A waveguide of width 3 with two bulges

x | 0 | 1 | 3 | 4 | 10 | 12 | 14 | 15 | 18 | 20
ceiling | 3 | 4 | 4 | 3 | 4 | 4 | 3 | 2 | 2 | 3
floor | 0 | −1 | −1 | 0 | −1 | −1 | 0 | 1 | 1 | 0

Two hard walls run straight between these heights, and level beyond them. Bound the eigenvalues λₙ of −∇² below the continuum.

Bounds are rounded outwards (lower ones down, upper ones up), and all levels with the potential V are rounded down. Gaps and percentages come from the printed numbers.

The continuum's edge is π²/9 = 1.096623. A cross-section of width w costs at least V = π²/w², so the lowest level of −f″ + Vf is a lower bound. Trial states f(x) times the local transverse ground state instead see W = V + (π²(a² + ab + b²)/3 + (a − b)²/4)/w², where a and b are the floor's and ceiling's slopes. So every level of −f″ + Wf is an upper bound (Born–Huang).

x | w | a, b | Ww²
0 to 1 | 3 to 5 | −1, 1 | 4π²/3 + 1 = 14.16
1 to 3 | 5 | 0, 0 | π² = 9.870
3 to 4 | 5 to 3 | 1, −1 | 4π²/3 + 1 = 14.16
4 to 10 | 3 to 5 | −1/6, 1/6 | 109π²/108 + 1/36 = 9.989
10 to 12 | 5 | 0, 0 | π² = 9.870
12 to 14 | 5 to 3 | 1/2, −1/2 | 13π²/12 + 1/4 = 10.94
14 to 15 | 3 to 1 | 1, −1 | 4π²/3 + 1 = 14.16
15 to 18 | 1 | 0, 0 | π² = 9.870
18 to 20 | 1 to 3 | −1/2, 1/2 | 13π²/12 + 1/4 = 10.94

At the energy edge − κ², the solution that decays on the left starts with f′/f = κ. By Sturm, a level lies lower exactly if f has a node or ends with f′/f < −κ. In unit steps, integrate with each step's least V at κ = 0.77, and with its largest W at κ = 0.69. The integration carries unrounded values.

to x | w there | least V | f′/f | largest W | f′/f
1 | 5 | 0.395 | 0.365 | 1.573 | 0.930
2 | 5 | 0.395 | 0.183 | 0.395 | 0.341
3 | 5 | 0.395 | 0.059 | 0.395 | 0.071
4 | 3 | 0.395 | −0.051 | 1.573 | 0.763
5 | 10/3 | 0.888 | 0.304 | 1.110 | 0.715
6 | 11/3 | 0.734 | 0.404 | 0.899 | 0.586
7 | 4 | 0.617 | 0.369 | 0.743 | 0.450
8 | 13/3 | 0.526 | 0.286 | 0.624 | 0.313
9 | 14/3 | 0.453 | 0.182 | 0.532 | 0.168
10 | 5 | 0.395 | 0.058 | 0.459 | −0.003
11 | 5 | 0.395 | −0.052 | 0.395 | −0.248
12 | 5 | 0.395 | −0.175 | 0.395 | −0.674
13 | 4 | 0.395 | −0.351 | 0.684 | −1.797
14 | 3 | 0.617 | −0.367 | 1.216 | node
15 | 1 | 1.097 | 0.190 | 14.159 | –
16 | 1 | 9.870 | 3.049 | 9.870 | –
17 | 1 | 9.870 | 3.060 | 9.870 | –
18 | 1 | 9.870 | 3.060 | 9.870 | –
19 | 2 | 2.467 | 1.466 | 10.942 | –
20 | 3 | 1.097 | 0.880 | 2.736 | –

The first ends above −0.77 with no node, so no level is below 0.5037. The second has a node, so λ₁ ≤ 0.6206. These and finer steps give these levels, where with V only the first is a bound:

step | levels with V | with W
1 | 0.5190, 0.6037, 0.8297, 1.0789 | 0.6083, 0.9263, 1.0222
1/4 | 0.5437, 0.6566, 0.8779 | 0.5740, 0.7876, 0.9434
1/32 | 0.5518, 0.6766, 0.8941 | 0.5656, 0.7573, 0.9258

Cutting off a lead 1.5 widths down with a Robin wall of coefficient κ leaves a tail that costs at least its threshold minus κ². So λₙ is at least the smaller of that and the cut region's n-th level, which finite elements bound by Lehmann–Goerisch. The same functions, with tails that decay at the rate κ, give upper bounds. Binding is the edge minus the upper bound.

n | κ | lower | upper | binding/edge | gap/binding
1 | 0.7305 | 0.562799 | 0.562800 | 48.7% | 0.00019%
2 | 0.605 | 0.730484 | 0.730491 | 33.4% | 0.0019%
3 | 0.4225 | 0.918003 | 0.918005 | 16.3% | 0.0011%

Neumann cuts at x = 0 and 20 leave level 4 at or above 1.248, so exactly three levels lie below the edge. Of the binding energies of the first three, in steps of 1/32, V gives 102%, 115% and 113%, and W gives 99%, 93% and 96%.